Local energies for a lattice exciton on a graph of five sites and five bonds

The bonds ⟨ij⟩ are 1–2, 2–3, 2–4, 3–4, 4–5. An electron hops with amplitude −t and a hole with −t′. They have energy U on the same site and V on bonded sites. Enclose the lowest eigenvalue E₀ for
  (a) t = 1; t′ = 1; U = −3; V = −2
  (b) t = 1 on 2–3, 3–4 and 2 elsewhere; t′ = 3 on 2–3, 3–4 and 4 elsewhere; U = −8; V = −1

Bounds are rounded outwards (lower ones down, upper ones up). Percentages come from the rounded numbers as printed.

(a) Let ψ depend on the particles' sites, in the order named. No off-diagonal element is positive, so by Perron–Frobenius some ground state is nonnegative and has every symmetry. Up to the site permutation (1 5)(2 4), the amplitudes (with their weights) are ψ₁ on [1,1] (2), ψ₂ on [1,2] (2), ψ₃ on [1,3] (2), ψ₄ on [1,4] (2), ψ₅ on [1,5] (2), ψ₆ on [2,1] (2), ψ₇ on [2,2] (2), ψ₈ on [2,3] (2), ψ₉ on [2,4] (2), ψ₁₀ on [2,5] (2), ψ₁₁ on [3,1] (2), ψ₁₂ on [3,2] (2), ψ₁₃ on [3,3] (1). The weight w counts the configurations that share an amplitude. H is symmetric for the squared norm Σ wψ², and ⟨H⟩ = Σ wψ(Hψ)/Σ wψ². On the amplitudes, H acts as
  (Hψ)₁ = −3ψ₁ − ψ₂ − ψ₆
  (Hψ)₂ = −ψ₁ − 2ψ₂ − ψ₃ − ψ₄ − ψ₇
  (Hψ)₃ = −ψ₂ − ψ₄ − ψ₈
  (Hψ)₄ = −ψ₂ − ψ₃ − ψ₅ − ψ₉
  (Hψ)₅ = −ψ₄ − ψ₁₀
  (Hψ)₆ = −ψ₁ − 2ψ₆ − ψ₇ − ψ₁₀ − ψ₁₁
  (Hψ)₇ = −ψ₂ − ψ₆ − 3ψ₇ − ψ₈ − 2ψ₉ − ψ₁₂
  (Hψ)₈ = −ψ₃ − ψ₇ − 3ψ₈ − ψ₉ − ψ₁₃
  (Hψ)₉ = −ψ₄ − 2ψ₇ − ψ₈ − 2ψ₉ − ψ₁₀ − ψ₁₂
  (Hψ)₁₀ = −ψ₅ − ψ₆ − ψ₉ − ψ₁₁
  (Hψ)₁₁ = −ψ₆ − ψ₁₀ − ψ₁₂
  (Hψ)₁₂ = −ψ₇ − ψ₉ − ψ₁₁ − 3ψ₁₂ − ψ₁₃
  (Hψ)₁₃ = −2ψ₈ − 2ψ₁₂ − 3ψ₁₃
The row sums are −5, −6, −3, −4, −2, −6, −9, −7, −8, −4, −3, −7, −7, so E₀ ≥ −9 (Gershgorin).

For any positive ψ, the lowest level is a weighted average of the entry-by-entry ratios Hψ/ψ, as the overlap of ψ with that nonnegative ground state shows. So the least ratio is a lower bound (Barta), while ⟨H⟩ is an upper bound. ψ = (2, 3, 2, 2, 1, 3, 6, 4, 5, 2, 2, 4, 4) gives Hψ = (−12, −18, −9, −11, −4, −18, −42, −29, −34, −11, −9, −29, −28), with ratios −6, −6, −4.5, −5.5, −4, −6, −7, −7.25, −6.8, −5.5, −4.5, −7.25, −7. The least gives E₀ ≥ −29/4 = −7.25, and ⟨H⟩ = (−48 − 108 − 36 − 44 − 8 − 108 − 504 − 232 − 340 − 44 − 36 − 232 − 112)/(8 + 18 + 8 + 8 + 2 + 18 + 72 + 32 + 50 + 8 + 8 + 32 + 16) = −463/70 ≤ −6.6142.

ψ = (4, 6, 4, 4, 2, 6, 17, 13, 14, 4, 4, 13, 14) gives Hψ = (−24, −41, −23, −26, −8, −41, −117, −88, −96, −26, −23, −88, −94), with ratios of about −6, −6.83, −5.75, −6.5, −4, −6.83, −6.88, −6.77, −6.86, −6.5, −5.75, −6.77, −6.71. The least gives E₀ ≥ −117/17 ≥ −6.8824, and ⟨H⟩ = (−192 − 492 − 184 − 208 − 32 − 492 − 3978 − 2288 − 2688 − 208 − 184 − 2288 − 1316)/(32 + 72 + 32 + 32 + 8 + 72 + 578 + 338 + 392 + 32 + 32 + 338 + 196) = −2425/359 ≤ −6.7548.

Hence −6.8824 ≤ E₀ ≤ −6.7548, a gap of 3.4% of the trial energy's depth below the best unsymmetrized configuration (at −3). Numerically (uncertified) E₀ ≈ −6.7696, so the lower bound has 88% of the slack.

(b) Now
  (Hψ)₁ = −8ψ₁ − 4ψ₂ − 2ψ₆
  (Hψ)₂ = −4ψ₁ − ψ₂ − 3ψ₃ − 4ψ₄ − 2ψ₇
  (Hψ)₃ = −3ψ₂ − 3ψ₄ − 2ψ₈
  (Hψ)₄ = −4ψ₂ − 3ψ₃ − 4ψ₅ − 2ψ₉
  (Hψ)₅ = −4ψ₄ − 2ψ₁₀
  (Hψ)₆ = −2ψ₁ − ψ₆ − 4ψ₇ − 2ψ₁₀ − ψ₁₁
  (Hψ)₇ = −2ψ₂ − 4ψ₆ − 8ψ₇ − 3ψ₈ − 6ψ₉ − ψ₁₂
  (Hψ)₈ = −2ψ₃ − 3ψ₇ − 3ψ₈ − 3ψ₉ − ψ₁₃
  (Hψ)₉ = −2ψ₄ − 6ψ₇ − 3ψ₈ − ψ₉ − 4ψ₁₀ − ψ₁₂
  (Hψ)₁₀ = −2ψ₅ − 2ψ₆ − 4ψ₉ − ψ₁₁
  (Hψ)₁₁ = −ψ₆ − ψ₁₀ − 4ψ₁₂
  (Hψ)₁₂ = −ψ₇ − ψ₉ − 4ψ₁₁ − 5ψ₁₂ − 3ψ₁₃
  (Hψ)₁₃ = −2ψ₈ − 6ψ₁₂ − 8ψ₁₃
The row sums are −14, −14, −8, −13, −6, −10, −24, −12, −17, −9, −6, −14, −16, so E₀ ≥ −24.

ψ = (3, 3, 2, 2, 1, 3, 6, 3, 4, 2, 1, 2, 3) gives Hψ = (−42, −41, −21, −30, −12, −38, −101, −46, −63, −25, −13, −33, −42), with ratios of about −14, −13.67, −10.5, −15, −12, −12.67, −16.83, −15.33, −15.75, −12.5, −13, −16.5, −14. The least gives E₀ ≥ −101/6 ≥ −16.8334, and ⟨H⟩ = (−252 − 246 − 84 − 120 − 24 − 228 − 1212 − 276 − 504 − 100 − 26 − 132 − 126)/(18 + 18 + 8 + 8 + 2 + 18 + 72 + 18 + 32 + 8 + 2 + 8 + 9) = −3330/221 ≤ −15.0678.

ψ = (6, 7, 4, 5, 2, 7, 19, 9, 12, 5, 3, 6, 7) gives Hψ = (−90, −101, −54, −72, −30, −108, −299, −135, −189, −69, −36, −94, −110), with ratios of about −15, −14.43, −13.5, −14.4, −15, −15.43, −15.74, −15, −15.75, −13.8, −12, −15.67, −15.71. The least gives E₀ ≥ −63/4 = −15.75, and ⟨H⟩ = (−1080 − 1414 − 432 − 720 − 120 − 1512 − 11362 − 2430 − 4536 − 690 − 216 − 1128 − 770)/(72 + 98 + 32 + 50 + 8 + 98 + 722 + 162 + 288 + 50 + 18 + 72 + 49) ≤ −15.3635.

Hence −15.75 ≤ E₀ ≤ −15.3635, a gap of 5.2% of the trial energy's depth below the best unsymmetrized configuration (at −8). Numerically E₀ ≈ −15.4083, so the lower bound has 88% of the slack.